A one-dimensional cluster A₃BC with contact forces

The real line holds three bosons A of mass 1, one particle B of mass 4 and one particle C of mass 1. H = Σpᵢ²/2mᵢ + Σgᵢⱼδ(xᵢ − xⱼ) over ten pairs (ħ = 1), where g(AA) = 2, g(AB) = −3, g(AC) = −4 and g(BC) = −1. Is A₃BC stable, and where is the bottom E of its spectrum?

Decimal bounds, including those on the margin of stability, are rounded outwards (lower ones down, upper ones up). Percentages come from the printed bounds.

A pair of reduced mass μ has the cusp exp(−κ|x|), with κ = −μg: κ(AA) = −2 × 1/2 = −1, κ(AB) = 3 × 4/5 = 12/5, κ(AC) = 4 × 1/2 = 2 and κ(BC) = 1 × 4/5 = 4/5. So AB is bound at −½ × 12/5 × 3 = −18/5, AC is bound at −½ × 2 × 4 = −4 and BC is bound at −½ × 4/5 × 1 = −2/5.

Hall–Post: the internal kinetic energy is the sum of the pairs' relative ones with weights (mᵢ + mⱼ)/8, and each weight divides that pair's energy. Dropping the AA repulsion leaves E ≥ −3 × (18/5)/(5/8) − 3 × 4/(1/4) − (2/5)/(5/8) = −1648/25 = −65.9200.

Barta: E is at least the least Hψ/ψ of any positive ψ. The product ψ of the ten cusps cancels every δ, and decays in each gap at the rate a = Σκ of the pairs spanning it. With vᵢ = −∂ᵢ ln ψ/mᵢ, the ten orderings up to reflection have
ordering | a | v | Hψ/ψ = −Σ½mv² | probability, rounded to sum to 1
AAABC | 12/5, 34/5, 66/5, 34/5 | −12/5, −22/5, −32/5, 8/5, 34/5 | −1532/25 | 0.0281
AAACB | 12/5, 34/5, 66/5, 8 | −12/5, −22/5, −32/5, 26/5, 2 | −1364/25 | 0.0239
AABAC | 12/5, 34/5, 26/5, 34/5 | −12/5, −22/5, 2/5, −8/5, 34/5 | −932/25 | 0.0712
AABCA | 12/5, 34/5, 26/5, 12/5 | −12/5, −22/5, 2/5, 14/5, 12/5 | −492/25 | 0.2019
AACAB | 12/5, 34/5, 28/5, 8 | −12/5, −22/5, 6/5, −12/5, 2 | −604/25 | 0.0562
AACBA | 12/5, 34/5, 28/5, 12/5 | −12/5, −22/5, 6/5, 4/5, 12/5 | −436/25 | 0.1875
ABAAC | 12/5, 28/5, 26/5, 34/5 | −12/5, −4/5, 2/5, −8/5, 34/5 | −716/25 | 0.0865
ABACA | 12/5, 28/5, 26/5, 12/5 | −12/5, −4/5, 2/5, 14/5, 12/5 | −276/25 | 0.2452
ACAAB | 12/5, 26/5, 28/5, 8 | −12/5, −14/5, −2/5, −12/5, 2 | −444/25 | 0.0735
BAAAC | 8, 28/5, 26/5, 34/5 | −2, 12/5, 2/5, −8/5, 34/5 | −884/25 | 0.0260
The least value, in AAABC, proves E ≥ −1532/25 = −61.2800. The probabilities go as 1/Πa, and averaging with their unrounded values gives E ≤ −21.6890.

The v need not be a gradient. Squaring ∂ᵢ + mᵢvᵢ proves E ≥ −max Σ½mv² whenever the separation speeds of two neighbours, before and after their exchange, add up to at least −2g: −4 for AA, 6 for AB, 8 for AC and 2 for BC. The optimum rounds to this, with v reversed and negated in mirror images.
ordering | v | Σ½mv²
AAABC | −0.66, −2.66, −4.66, 0.97, 4.07 | 24.77765
AAACB | −0.91, −2.91, −4.91, 2.62, 1.52 | 24.75515
AABAC | −1.8, −3.8, −0.08, 0.29, 5.64 | 24.79965
AABCA | −2.47, −4.47, 0.16, 1.82, 4.47 | 24.73875
AACAB | −2.69, −4.69, −0.93, −0.46, 2.19 | 24.74655
AACBA | −2.77, −4.77, 0.41, 0.75, 4.1 | 24.82695
ABAAC | −2.97, −0.92, 1.36, −0.64, 5.92 | 24.75605
ABACA | −3.75, −1.06, 0.31, 3.13, 4.57 | 24.6674
ACAAB | −4.28, −3.49, 0.75, −1.25, 2.06 | 24.79895
BAAAC | −1.63, 2.32, 0.32, −1.68, 5.53 | 24.75785
In AABCA, for instance, AA has 2 × (−2) = −4, AB has 4.63 + 1.37 = 6 with ABACA, BC has 1.66 + 0.34 = 2 with AACBA and CA has 2.65 + 5.35 = 8 with AABAC. Hence E ≥ −24.82695.

For an upper bound, let the rate in a gap depend freely on the two groups that it separates: a = 3.2 for A–A₂BC, 8 for B–A₃C, 6 for C–A₃B, 7.1 for A₂–ABC, 6.6 for AB–A₂C, 6 for AC–A₂B and 11.6 for BC–A₃.
ordering | probability, rounded to sum to 1 | v | Σ½mv² | contacts Σga
AAABC | 0.0493 | −3.2, −3.9, −4.5, 1.4, 6 | 44.77 | 6.4 + 14.2 − 34.8 − 6 = −20.2
AAACB | 0.0369 | −3.2, −3.9, −4.5, 3.6, 2 | 37.33 | 6.4 + 14.2 − 46.4 − 8 = −33.8
AABAC | 0.0953 | −3.2, −3.9, 0.275, 0, 6 | 30.88 | 6.4 − 21.3 − 18 − 24 = −56.9
AABCA | 0.1786 | −3.2, −3.9, 0.275, 2.8, 3.2 | 21.92 | 6.4 − 21.3 − 6 − 12.8 = −33.7
AACAB | 0.0649 | −3.2, −3.9, 0.5, −1.4, 2 | 21.83 | 6.4 − 28.4 − 26.4 − 24 = −72.4
AACBA | 0.1624 | −3.2, −3.9, 0.5, 0.85, 3.2 | 19.42 | 6.4 − 28.4 − 6.6 − 9.6 = −38.2
ABAAC | 0.1025 | −3.2, −0.85, 0.6, 0, 6 | 24.75 | −9.6 − 19.8 + 12 − 24 = −41.4
ABACA | 0.1922 | −3.2, −0.85, 0.6, 2.8, 3.2 | 15.79 | −9.6 − 19.8 − 24 − 12.8 = −66.2
ACAAB | 0.0769 | −3.2, −2.8, −0.6, −1.4, 2 | 18.20 | −12.8 − 24 + 13.2 − 24 = −47.6
BAAAC | 0.0410 | −2, 1.4, 0.6, 0, 6 | 27.16 | −24 + 13.2 + 12 − 24 = −22.8
The unrounded entries give E ≤ −23.0544, and sums of 3, 8 and 24 such functions, with identical particles told apart and then symmetrized, give −23.3947, −23.5310 and −23.6128 (4.6 s).

Against E ≤ −23.6128, relative gaps are 179% for Hall–Post, 160% for Barta and 4.9% for the unrounded v, whose bound is −24.7607 (90 ms). Dropping the AA repulsion lowers that to −33.994. Uncertified, the optimum's multipliers (and the trial state) give probability 0.137 (0.177) to ABACA, 0.158 (0.169) to AABCA and 0.140 (0.151) to AACBA, the trial state's three likeliest orderings, while ⟨δ⟩ is 1.08 (1.30) for AA, 2.64 (2.67) for AB, 2.46 (2.36) for AC and 2.76 (2.73) for BC.

The same bound on the fragments gives thresholds of at least −18.3980 for A + A₂BC, at least −10.8074 for AB + A₂C, at least −10.1199 for A₂ + ABC, at least −9.6882 for B + A₃C, at least −9.6137 for AC + A₂B, at least −6.8193 for C + A₃B and −2/5 for BC + A₃. So A₃BC is stable, by at least 5.2148, or about 22% of |E|.